The order of the low levels of Li₂H₂⁶⁺ (line, R = 2 bohr)

Two electrons move in the continuum around fixed nuclei: Li(1), H(1), H(2) and Li(2) lie on a line in that order, with spacing R, where R = 2. In atomic units Ĥ = h₁ + h₂ + 1/r₁₂, with h = −∇²/2 − 3/r_Li(1) − 1/r_H(1) − 1/r_H(2) − 3/r_Li(2). Energies omit the nuclear repulsion, 1/2 + 2·3/2 + 2·3/4 + 9/6 = 6.5. The point group is D∞h, of whose rotations about the z axis only multiples of 45° are used to sort the states. Levels are numbered 1¹Σg⁺, 2¹Σg⁺, … in each sector. How much of their order can be proved?

Bounds are rounded outwards (lower ones down, upper ones up). Gaps come from the printed numbers.

The states of h below −1.9 are counted by the eigenvalues above 1 of its Birman–Schwinger kernel. Expanding that in 1540 Sturmians, with a bound on the rest, shows that eigenvalue number 14 is at most 0.99, so there are only 13: 4×σg + 3×σu + 2×πu + πg. Gaussian orbitals |i⟩ approximate those, and 3×σg + 3×σu + πg + πu more allow for correlation. Bounds on their residuals prove h ≥ Σ eᵢ|i⟩⟨i| − 1.9(1 − P), where P projects on all 23. These are the main ones used below, with their radius about the centre of charge, their mean inverse distance from each kind of centre (which shows where they sit) and their e:

orbital | √⟨r²⟩ | ⟨1/r_Li(1)⟩ | ⟨1/r_H(1)⟩ | e
1σg | 3.03 | 1.58 | 0.38 | −5.761
1σu | 3.03 | 1.58 | 0.38 | −5.761
2σg | 1.60 | 0.40 | 0.89 | −3.229
2σu | 1.97 | 0.47 | 0.81 | −2.948
1πu | 2.9 | 0.43 | 0.42 | −2.392
4σg | 3.9 | 0.46 | 0.30 | −2.115

Without repulsion a configuration has its bare energy, the sum of its e. A state with an electron outside P is only known to lie above −5.761 − 1.9 = −7.661, a ceiling on every bound from these orbitals. Bazley's projection restores part of the repulsion: by Cauchy–Schwarz, 1/r₁₂ is at least the operator that is (Q r₁₂ Q)⁻¹ on a set Q of configurations and 0 elsewhere, so that replacement lowers every level. Here Q holds all 529 products, and the true Ĥ in the same space gives upper bounds (13 s). Each gap is relative to the level's distance below the one-electron ion at −5.755.

level | leading configuration (uncertified) | its bare energy | lower | upper | gap
1¹Σg⁺ | (1σg)² 50% | −5.761 − 5.761 = −11.522 | −11.355 | −11.341 | 0.25%
1³Σu⁺ | 1σg 1σu over 99% | −5.761 − 5.761 = −11.522 | −11.355 | −11.341 | 0.25%
2¹Σg⁺ | (1σu)² 48% | −5.761 − 5.761 = −11.522 | −9.973 | −9.783 | 4.7%
1¹Σu⁺ | 1σg 1σu 96% | −5.761 − 5.761 = −11.522 | −9.973 | −9.783 | 4.7%
1³Σg⁺ | 1σg 2σg 85% | −5.761 − 3.229 = −8.990 | −8.678 | −8.669 | 0.31%
2³Σu⁺ | 1σu 2σg 86% | −5.761 − 3.229 = −8.990 | −8.678 | −8.669 | 0.31%
2¹Σu⁺ | 1σu 2σg 83% | −5.761 − 3.229 = −8.990 | −8.675 | −8.665 | 0.34%
3¹Σg⁺ | 1σg 2σg 83% | −5.761 − 3.229 = −8.990 | −8.675 | −8.664 | 0.38%
2³Σg⁺ | 1σu 2σu 82% | −5.761 − 2.948 = −8.709 | −8.274 | −8.258 | 0.64%
3³Σu⁺ | 1σg 2σu 82% | −5.761 − 2.948 = −8.709 | −8.274 | −8.258 | 0.64%
4¹Σg⁺ | 1σu 2σu 76% | −5.761 − 2.948 = −8.709 | −8.243 | −8.214 | 1.2%
3¹Σu⁺ | 1σg 2σu 76% | −5.761 − 2.948 = −8.709 | −8.243 | −8.214 | 1.2%
1¹Πg | 1σu 1πu 56% | −5.761 − 2.392 = −8.153 | −7.947 | −7.938 | 0.41%
1³Πu | 1σg 1πu 56% | −5.761 − 2.392 = −8.153 | −7.947 | −7.938 | 0.41%
1¹Πu | 1σg 1πu 56% | −5.761 − 2.392 = −8.153 | −7.946 | −7.937 | 0.41%
1³Πg | 1σu 1πu 56% | −5.761 − 2.392 = −8.153 | −7.946 | −7.937 | 0.41%
4¹Σu⁺ | 1σu 4σg 51% | −5.761 − 2.115 = −7.876 | −7.720 | −7.710 | 0.51%
3³Σg⁺ | 1σg 4σg 51% | −5.761 − 2.115 = −7.876 | −7.720 | −7.710 | 0.51%
5¹Σg⁺ | 1σg 4σg 51% | −5.761 − 2.115 = −7.876 | −7.719 | −7.710 | 0.46%
4³Σu⁺ | 1σu 4σg 51% | −5.761 − 2.115 = −7.876 | −7.719 | −7.710 | 0.46%

The same calculation puts every other level at −7.661 or above, so exactly 9·1 + 2·2 + 7·3 + 2·6 = 46 states lie lower, counting each level's spin and spatial degeneracy. The proved order is {1¹Σg⁺, 1³Σu⁺} < {2¹Σg⁺, 1¹Σu⁺} < {1³Σg⁺, 2³Σu⁺, 2¹Σu⁺, 3¹Σg⁺} < {2³Σg⁺, 3³Σu⁺} < {4¹Σg⁺, 3¹Σu⁺} < {1¹Πg, 1³Πu, 1¹Πu, 1³Πg} < {4¹Σu⁺, 3³Σg⁺, 5¹Σg⁺, 4³Σu⁺}, with overlapping enclosures in braces.

Separate Temple–Lehmann bounds with correlated Gaussians narrow 1¹Σg⁺ to [−11.34198362, −11.34197950], 1³Σu⁺ to [−11.34198265, −11.34197946] and 1¹Σu⁺ to [−9.7994108, −9.7993670].

Where one configuration makes up at least half of both a triplet and a singlet of the same symmetry, the best of these enclosures test Hund's rule. The means are those of the pure configuration in each spin:

configuration | levels | ⟨r₁₂⟩ | ⟨1/r₁₂⟩ | singlet − triplet | lower level
1σg 1σu | 1³Σu⁺, 1¹Σu⁺ | 5.99, 0.731 | 0.168, 1.87 | [1.54256866, 1.54261565] | triplet
1σg 2σg | 1³Σg⁺, 3¹Σg⁺ | 3.21, 3.19 | 0.377, 0.402 | [−0.006, 0.014] | undecided
1σu 2σg | 2³Σu⁺, 2¹Σu⁺ | 3.21, 3.19 | 0.378, 0.402 | [−0.006, 0.013] | undecided
1σu 2σu | 2³Σg⁺, 4¹Σg⁺ | 3.26, 3.23 | 0.420, 0.470 | [0.015, 0.060] | triplet
1σg 2σu | 3³Σu⁺, 3¹Σu⁺ | 3.26, 3.23 | 0.420, 0.470 | [0.015, 0.060] | triplet
1σg 1πu | 1³Πu, 1¹Πu | 3.69, 3.65 | 0.407, 0.447 | [−0.008, 0.010] | undecided
1σu 1πu | 1³Πg, 1¹Πg | 3.69, 3.66 | 0.407, 0.447 | [−0.010, 0.008] | undecided
1σg 4σg | 3³Σg⁺, 5¹Σg⁺ | 4.28, 4.26 | 0.386, 0.447 | [−0.009, 0.010] | undecided
1σu 4σg | 4³Σu⁺, 4¹Σu⁺ | 4.28, 4.26 | 0.386, 0.446 | [−0.010, 0.009] | undecided